# Completing a square for each off-diagonal term: the out-of-plane π electrons of the cation [CH2+]C#N with its C2–N bond stretched to 1.50 Å

The cation C₂H₂N⁺ (SMILES [CH2+]C#N, with its heavy atoms numbered from the left), with its C2–N bond stretched from 1.16 to 1.50 Å. Bond lengths in Å: C1–C2 1.36. We keep 2 electrons in 3 localized RHF/cc-pVDZ orbitals, and freeze the other 18. Filled in the mean field: 1 = π(C1–C2). Empty: 2 = p(N), 3 = π*(C1–C2). Only the repulsion integrals that round to at least 20 millihartree in size are kept, and the mean field of the others is included in h.

H = Σ h_pq E_pq + ½ Σ (pq|rs) (E_pq E_rs − δ_qr E_ps), where E_pq = a†_p↑ a_q↑ + a†_p↓ a_q↓. It is defined by these rounded integrals, in units of 5 millihartree, with h_pq = h_qp and (pq|rs) = (qp|rs) = (rs|pq). Any others are zero.
h11 = −234, h22 = −152, h33 = −170, h12 = 10, h13 = 9, h23 = 11
(11|11) = 90, (11|22) = 64, (11|33) = 87, (22|22) = 136, (22|33) = 49, (33|33) = 104
(12|12) = 11, (13|13) = 24
(11|12) = −10, (11|13) = −9, (11|23) = 5, (22|12) = 21, (22|13) = −13, (33|12) = −13, (33|13) = 10
(13|23) = −6

Proved bounds are rounded outwards, the gaps between them come from the printed numbers, and a number after “at most” is rounded up. Means, estimates and other approximate numbers below are rounded one at a time, so a list of them can miss its exact total in the last digit, and one that shows as zero may just be small. The bounds and gains that are used to compare choices come from unrounded coefficients, so a proof with rounded ones can differ from them. Choices that are combined are tuned again together, so their gains do not simply add.

The aim is to bound the lowest energy E with one up and one down electron from below, by using the Cauchy–Schwarz inequality to trade every term that moves electrons for terms that only count them.

## A trial state

H is small enough to diagonalize numerically, so we use the ground state and its energy to choose a short trial state, allowing up to nine configurations and 30 determinants in all. For an upper bound, mix these configurations, where |↑0↓⟩ means a†_1↑ a†_3↓ acting on the vacuum, and so on:
φ1 = |200⟩
φ2 = |002⟩
φ3 = |020⟩
φ4 = |↑0↓⟩ − |↓0↑⟩
φ5 = |0↑↓⟩ − |0↓↑⟩
The determinant |200⟩ has the energy −2·234 + 90 = −378. By the Slater–Condon rules, the lower triangle of ⟨φi|H + 378|φj⟩ is
φ1: 0
φ2: 24, 142
φ3: 11, 0, 210
φ4: 0, 38, 0, 170
φ5: 0, 22, 22, −18, 210
Take ψ = 50 φ1 − 9 φ2 − 3 φ3 + 2 φ4 + φ5. Then ⟨ψ|H + 378|ψ⟩ = −12586 and ⟨ψ|ψ⟩ = 2600, so E ≤ −378 − 12586/2600 ≤ −382.84.

## The terms to pay for

Write a1 = a_1↑ and b1 = a_1↓, x1 = a1†a1 and y1 = b1†b1 for their occupations, x1′ = 1 − x1, and so on. Let D be the part of H that is diagonal in these occupations. The ground state can be taken even or odd under reversing all spins. Then a term and its mirror image have the same mean, so we add their coefficients, and we average over each determinant and its mirror image. Measured from −378, D has the values
|200⟩ 0, |↑↓0⟩ 56, |↑0↓⟩ 61, |0↑↓⟩ 105, |002⟩ 142, |020⟩ 210

The amplitude of a single hop can depend on the other occupations. Wherever the hop can act, we can rewrite it by using x + x′ = 1 and the fixed numbers of electrons: the x add up to 1 and the y add up to 1. We choose the form whose pieces will be cheapest, which usually means factors that are rarely 1 in ψ:
a2†a1: 20 − 20 y1 + 42 y2 − 14 x3 − 26 y3 becomes 62 y2 − 6 y3
a3†a1: 18 − 18 y1 − 26 x2 − 26 y2 + 20 y3 becomes −8 y2 + 38 y3
a3†a2: 22 + 10 x1 + 10 y1 becomes 32 y1 + 22 y2 + 22 y3

The rest of H is then Σ t (X + X†), with these terms.

| term | X | t | 2t ⟨X⟩ in ψ |
| --- | --- | --- | --- |
| 1 | a1†b2†b1a2 | 11 | 0.00 |
| 2 | a1†b3†b1a3 | 24 | 0.07 |
| 3 | a2†b2†b1a1 | 11 | −1.27 |
| 4 | a2†b3†b1a3 | −12 | −0.02 |
| 5 | a3†b3†b1a1 | 24 | −8.31 |
| 6 | a3†b3†b1a2 | −12 | 0.00 |
| 7 | y2a2†a1 | 62 | 0.00 |
| 8 | y3a2†a1 | −6 | −0.01 |
| 9 | y2a3†a1 | −8 | 0.00 |
| 10 | y3a3†a1 | 38 | −0.53 |
| 11 | y1a3†a2 | 32 | 0.00 |
| 12 | y2a3†a2 | 22 | −0.05 |
| 13 | y3a3†a2 | 22 | −0.15 |

## Choosing how to factor each term

If X = ±A†B, and α and β are positive with αβ ≥ t², then
α A†A + β B†B + t (X + X†) = (αA ± tB)†(αA ± tB)/α + (β − t²/α) B†B ≥ 0.
So the term can be traded for −α A†A − β B†B, which is diagonal. In a state where these two have the means p and q, the best ratio is α/β = q/p, and the trade costs 2|t| √(pq). We want the factoring with the smallest pq, among those with at most two fermion operators in each factor. To estimate p and q, use ψ, adding 0.001 to the probability of every determinant, without normalizing again, so that none is free.

Term 2, a1†b3†b1a3:
(b3a1)†(b1a3): ⟨x1y3⟩ ≈ 0.0025 and ⟨x3y1⟩ ≈ 0.0025, which costs about 0.12
−(b1†a1)†(b3†a3): ⟨x1y1′⟩ ≈ 0.0035 and ⟨x3y3′⟩ ≈ 0.0039, which costs about 0.18
(a3†a1)†(b3†b1): ⟨x1x3′⟩ ≈ 0.966 and ⟨y1y3′⟩ ≈ 0.966, which costs about 46.37
(b1†b3)†(a1†a3): ⟨y1′y3⟩ ≈ 0.036 and ⟨x1′x3⟩ ≈ 0.036, which costs about 1.73
−(a3†b3)†(a1†b1): ⟨x3′y3⟩ ≈ 0.0039 and ⟨x1′y1⟩ ≈ 0.0035, which costs about 0.18
(a3†b1†)†(a1†b3†): ⟨x3′y1′⟩ ≈ 0.0094 and ⟨x1′y3′⟩ ≈ 0.0094, which costs about 0.45
Take (b3a1)†(b1a3).

Term 5, a3†b3†b1a1:
(b3a3)†(b1a1): ⟨x3y3⟩ ≈ 0.03215 and ⟨x1y1⟩ ≈ 0.96254, which costs about 8.44
−(b1†a3)†(b3†a1): ⟨x3y1′⟩ ≈ 0.03354 and ⟨x1y3′⟩ ≈ 0.96354, which costs about 8.63
(a1†a3)†(b3†b1): ⟨x1′x3⟩ ≈ 0.0361 and ⟨y1y3′⟩ ≈ 0.9661, which costs about 8.96
(b1†b3)†(a3†a1): ⟨y1′y3⟩ ≈ 0.0361 and ⟨x1x3′⟩ ≈ 0.9661, which costs about 8.96
−(a1†b3)†(a3†b1): ⟨x1′y3⟩ ≈ 0.03354 and ⟨x3′y1⟩ ≈ 0.96354, which costs about 8.63
(a1†b1†)†(a3†b3†): ⟨x1′y1′⟩ ≈ 0.0394 and ⟨x3′y3′⟩ ≈ 0.9690, which costs about 9.38
Take (b3a3)†(b1a1).

Term 10, y3a3†a1:
(b3a3)†(b3a1): ⟨x3y3⟩ ≈ 0.03215 and ⟨x1y3⟩ ≈ 0.00254, which costs about 0.69
−(a1†b3)†(a3†b3): ⟨x1′y3⟩ ≈ 0.0335 and ⟨x3′y3⟩ ≈ 0.0039, which costs about 0.87
(y3)†(a3†a1): ⟨y3⟩ ≈ 0.0361 and ⟨x1x3′⟩ ≈ 0.9661, which costs about 14.19
(a1†a3)†(y3): ⟨x1′x3⟩ ≈ 0.036 and ⟨y3⟩ ≈ 0.036, which costs about 2.74
Take (b3a3)†(b3a1).

Term 11, y1a3†a2:
(b1a3)†(b1a2): ⟨x3y1⟩ ≈ 0.0025 and ⟨x2y1⟩ ≈ 0.0010, which costs about 0.10
−(a2†b1)†(a3†b1): ⟨x2′y1⟩ ≈ 0.9651 and ⟨x3′y1⟩ ≈ 0.9635, which costs about 61.72
(y1)†(a3†a2): ⟨y1⟩ ≈ 0.966077 and ⟨x2x3′⟩ ≈ 0.006846, which costs about 5.20
(a2†a3)†(y1): ⟨x2′x3⟩ ≈ 0.0361 and ⟨y1⟩ ≈ 0.9661, which costs about 11.95
Take (b1a3)†(b1a2).

## Balancing the squares

Factor the other terms by the same rule. The bound will be the lowest value of what is left of D, so no determinant may be lowered too far. Each proof is tuned with a small margin for rounding and a slight preference for small α and β, which can lower its bound a little. With the ratios that suit ψ, |↑↓0⟩ would be left at about −84.7. Shifting the ratios numerically, to make the lowest value as high as possible, gives these.

| term | t | X | α A†A | β B†B | slack in ψ |
| --- | --- | --- | --- | --- | --- |
| 1 | 11 | (b2a1)†(b1a2) | 11 x1y2 | 11 x2y1 | 0.00 |
| 2 | 24 | (b3a1)†(b1a3) | 24 x1y3 | 24 x3y1 | 0.15 |
| 3 | 11 | (b2a2)†(b1a1) | 115 x2y2 | 1.06 x1y1 | 0.15 |
| 4 | −12 | (b3a2)†(b1a3) | 38.6 x2y3 | 3.74 x3y1 | 0.00 |
| 5 | 24 | (b3a3)†(b1a1) | 108 x3y3 | 5.34 x1y1 | 0.19 |
| 6 | −12 | (b3a3)†(b1a2) | 7.47 x3y3 | 19.3 x2y1 | 0.23 |
| 7 | 62 | (b2a2)†(b2a1) | 89 x2y2 | 43.2 x1y2 | 0.31 |
| 8 | −6 | (b3a2)†(b3a1) | 19.3 x2y3 | 1.87 x1y3 | 0.00 |
| 9 | −8 | (b2a3)†(b2a1) | 22.3 x3y2 | 2.87 x1y2 | 0.01 |
| 10 | 38 | (b3a3)†(b3a1) | 27.25 x3y3 | 53 x1y3 | 0.40 |
| 11 | 32 | (b1a3)†(b1a2) | 27.76 x3y1 | 36.9 x2y1 | 0.04 |
| 12 | 22 | (b2a3)†(b2a2) | 42.6 x3y2 | 11.37 x2y2 | 0.00 |
| 13 | 22 | (b3a3)†(b3a2) | 4.89 x3y3 | 99 x2y3 | 0.04 |

What is left of D is
|200⟩ −6.4, |↑↓0⟩ −6.135, |↑0↓⟩ −6.185, |0↑↓⟩ −5.9, |002⟩ −5.61, |020⟩ −5.37
Its lowest value gives E ≥ −378 − 6.4 = −384.4. That is at most 1.56 below the upper bound. The slacks in the table account for 1.52, and determinants that are left above the lowest for 0.03. Rounding accounts for the remaining 0.01.

## Looking for better squares

No ratios can do much better with these squares, because they can't rule out a mixture of determinants with about these probabilities, each including its mirror image, in which the terms lower the energy by as much as the squares allow:
|200⟩ 0.871, |↑↓0⟩ 0.032, |↑0↓⟩ 0.043, |0↑↓⟩ 0.0041, |002⟩ 0.042, |020⟩ 0.0078
These are rounded, and any under 0.000001 are left out, so they may not add up to exactly 1.

A new square can help only if it rules that mixture out.
- Another factoring can help only if its pq is smaller for the mixture.
- Putting 1 = a†a + aa† between A† and B, for any spin orbital, gives factors with one more fermion operator, which lower fewer determinants.
- A square of two products lets its term lower the energy, whatever its sign in ψ. If the term doesn't really lower the energy, add a third product that cancels the other two on ψ. Its cross terms change other terms' coefficients.

For each term, we scan all the other factorings, and all the ways to insert 1 just once in its present factoring, to find which cost least for the mixture. We also scan the terms' factors for a third product that cancels well. The candidates are the most promising few of each kind, judged by their costs and by the terms' signs in ψ.

With the best unrounded ratios, the squares so far give about −384.32. Here are the candidates that the scan picks, with costs from the unrounded probabilities, and each with the rise from that when all the ratios are balanced again (computed, not proved).
1. Square b3a1 + b1a3 + 0.44 b3a3 for term 2. That term's full cost for the mixture is 1.03, and it contributes 0.07 in ψ. Rise: 0.75.
2. Factor some of term 6 as −(b1†a3)†(b3†a2). Its cost for the mixture goes from 0.62 to 0.78. Rise: 0.00.
3. Factor some of term 9 as −(a1†b2)†(a3†b2). Its cost for the mixture goes from 0.09 to 0.25. Rise: 0.00.
4. Square b2a3 − b2a1 + 0.33 b2a2 for term 9. That term's full cost for the mixture is 0.09, and it contributes 0.00 in ψ. Rise: 0.00.
5. Square b1a3 + b1a2 − 2 b3a2 for term 11. That term's full cost for the mixture is 1.18, and it contributes 0.00 in ψ. Rise: 0.14.
We add them in turn, largest rise first, and keep up to four that each gain more than 0.03 plus 6% of the gap to the upper bound, both alone and on top of those already kept. If together they close less than 15% of that gap, we keep none.
Take candidate 1, for a bound of about −383.57.

We scan again, and try five candidates, but none adds enough to keep. The best would raise the bound by about 0.08 (computed, not proved).

## The improved proof

With |A|² = A†A, subtract
24|b3a1 + b1a3 + 0.44 b3a3|², which takes 24 x1y3 + 24 x3y1 + 4.6464 x3y3 from D
That leaves t = 0 for term 2 and t = 16.88 for term 10.

| term | t | X | α A†A | β B†B | slack in ψ |
| --- | --- | --- | --- | --- | --- |
| 1 | 11 | (b2a1)†(b1a2) | 11 x1y2 | 11 x2y1 | 0.00 |
| 3 | 11 | (b2a2)†(b1a1) | 128 x2y2 | 0.95 x1y1 | 0.09 |
| 4 | −12 | (b3a2)†(b1a3) | 26.8 x2y3 | 5.38 x3y1 | 0.00 |
| 5 | 24 | (b3a3)†(b1a1) | 123 x3y3 | 4.69 x1y1 | 0.03 |
| 6 | −12 | (b3a3)†(b1a2) | 6.61 x3y3 | 21.8 x2y1 | 0.21 |
| 7 | 62 | (b2a2)†(b2a1) | 76.9 x2y2 | 49.99 x1y2 | 0.27 |
| 8 | −6 | (b3a2)†(b3a1) | 13.4 x2y3 | 2.69 x1y3 | 0.00 |
| 9 | −8 | (b2a3)†(b2a1) | 21.9 x3y2 | 2.93 x1y2 | 0.01 |
| 10 | 16.88 | (b3a3)†(b3a1) | 7.6 x3y3 | 37.5 x1y3 | 0.06 |
| 11 | 32 | (b1a3)†(b1a2) | 39.1 x3y1 | 26.19 x2y1 | 0.06 |
| 12 | 22 | (b2a3)†(b2a2) | 48.6 x3y2 | 9.96 x2y2 | 0.00 |
| 13 | 22 | (b3a3)†(b3a2) | 4.45 x3y3 | 109 x2y3 | 0.03 |

What is left of D is
|200⟩ −5.64, |↑↓0⟩ −5.455, |↑0↓⟩ −5.335, |0↑↓⟩ −4.85, |002⟩ −4.3064, |020⟩ −4.86
Its lowest value gives E ≥ −378 − 5.64 = −383.64. That is at most 0.80 below the upper bound. The slacks in the table account for 0.76, the squares of three products for 0.00, and determinants that are left above the lowest for 0.05. Rounding accounts for the remaining −0.01.

## Result

So −383.64 ≤ E ≤ −382.84 is proved for this Hamiltonian. The window is 0.80 wide (about 4.0 millihartree), against the 4.84 by which the upper bound lies below the lowest determinant. Diagonalizing in floating point gives E ≈ −382.86, which isn't part of the proof.